The Lipkin–Meshkov–Glick model with 100 fermions: bounds from sums of squares

100 fermions occupy two 100-fold levels a distance 100 apart, in the multiplet of largest quasi-spin. They have the pair-scattering term −(S₊² + S₋²)/2 and an exchange term 2 (S_x² + S_y²). On the 101 states of S = 50, with [S_x, S_y] = iS_z,
H = S_x² + 3 S_y² + 100 S_z.
Bound the lowest eigenvalue E.

Bounds are rounded outwards (lower ones down, upper ones up). Gaps and percentages come from the printed numbers, unless stated otherwise.

A coherent state along the unit vector n has ⟨S_x²⟩ = 2475 n_x² + 25, so ⟨H⟩ = 2475 n_x² + 7425 n_y² + 5000 n_z + 100. At n = (0, 0, −1), E ≤ −4900.00. At the unrounded minimum the curvatures of ⟨H⟩/S are 199.0 and 397.0, so harmonic fluctuations would lower its −4900.000 by (√397.0 − √199.0)²/4, to −4908.463 (uncertified). With m the projection on the unrounded best n, the states m = 49 and 48 lie 298 and 592 above m = 50, and |⟨50|H|48⟩| ≈ 70.4. Mixing m ≥ 48 gives E ≤ −4908.246, m ≥ 46 gives E ≤ −4908.588 and m ≥ 42 gives E ≤ −4908.601.

Berezin–Lieb. H is an integral over coherent-state projectors, which resolve the identity, of a function found by S_x → 51 n_x and S_x² → 51·51.5 n_x² − 25.5. So E is at least that function's minimum on the sphere. The function is 2626.5 n_x² + 7879.5 n_y² + 5100 n_z − 102. Adding 2547.705 (n² − 1) and completing squares, E ≥ −102 − 2547.705 − 2550²/2547.705 ≥ −5202.01.

Real squares. Adding 0.99 times the Casimir S_x² + S_y² + S_z² = 2550 gives H + 2524.5 = 1.99 S_x² + 3.99 S_y² + 0.99 S_z² + 100 S_z. Completing each square, E ≥ −2524.5 − 50²/0.99 ≥ −5049.76. Equality would need the sharp values S_x = 0, S_y = 0 and S_z ≈ −50.5, against ΔS_x ΔS_y ≥ |⟨S_z⟩|/2 ≈ 25.25.

Complex squares are positive too, and bring in the commutators:
A = 1.9726 S_x − 2.7993 iS_y, A†A = 3.89115076 S_x² + 7.83608049 S_y² + 5.52189918 S_z,
B = 0.9726 S_z + 48.60035, B†B = 0.94595076 S_z² + 94.53740082 S_z + 2361.9940201225.
With 0.9726 times the Casimir,
H + 2480.13 = 1.9726 S_x² + 3.9726 S_y² + 0.9726 S_z² + 100 S_z = A†A/1.9726 + B†B/0.9726 + r S_y² − 48.60035²/0.9726,
where r = 3.9726 − 2.7993²/1.9726 ≈ 0.00014 > 0. So E ≥ −2480.13 − 48.60035²/0.9726 ≥ −4908.666.

Diagonalization gives E ≤ −4908.60128, which is about 8.60 below the best coherent state's −4900.000. Gaps are shares of that 8.60. The ground state's unrounded moments give ⟨A†A/1.9726⟩ ≈ 0.00050, ⟨B†B/0.9726⟩ ≈ 0.062 and ⟨r S_y²⟩ ≈ 0.0024. The harmonic estimate is too high by 1.6%. The best sums of squares of polynomials of degree d in the spin give these bounds, beside the (uncertified) moments of their dual solutions. Each row has its own certificate, which isn't printed, so d = 1 can beat the rounded squares above.
d | operators | E ≥ | gap | ⟨S_x²⟩ | ⟨S_y²⟩ | ⟨S_z²⟩ | ⟨S_z⟩ | time
1 | 4 | −4908.66350 | 0.72% | 35.46 | 17.61 | 2496.94 | −49.97 | 20 ms
2 | 9 | −4908.60129 | 0.00012% | 35.36 | 17.65 | 2496.99 | −49.97 | 70 ms
exact | – | −4908.60129 | – | 35.36 | 17.65 | 2496.99 | −49.97 | –

For other spins, with the linear terms multiplied by S/50, the energy, that scale and each method's gap are below. The row S = 50 uses the figures above, and the others unrounded ones.
S | E ≤ | scale | Berezin–Lieb | real squares | d = 1 | d = 2
25/2 | −289.66 | 2.17 | 3452% | 1619% | 2.8% | ≤0.01%
25 | −1204.31 | 4.31 | 3425% | 1634% | 1.4% | ≤0.01%
50 | −4908.60 | 8.60 | 3412% | 1641% | 0.72% | 0.00012%
100 | −19817.17 | 17.2 | 3404% | 1645% | 0.36% | ≤0.01%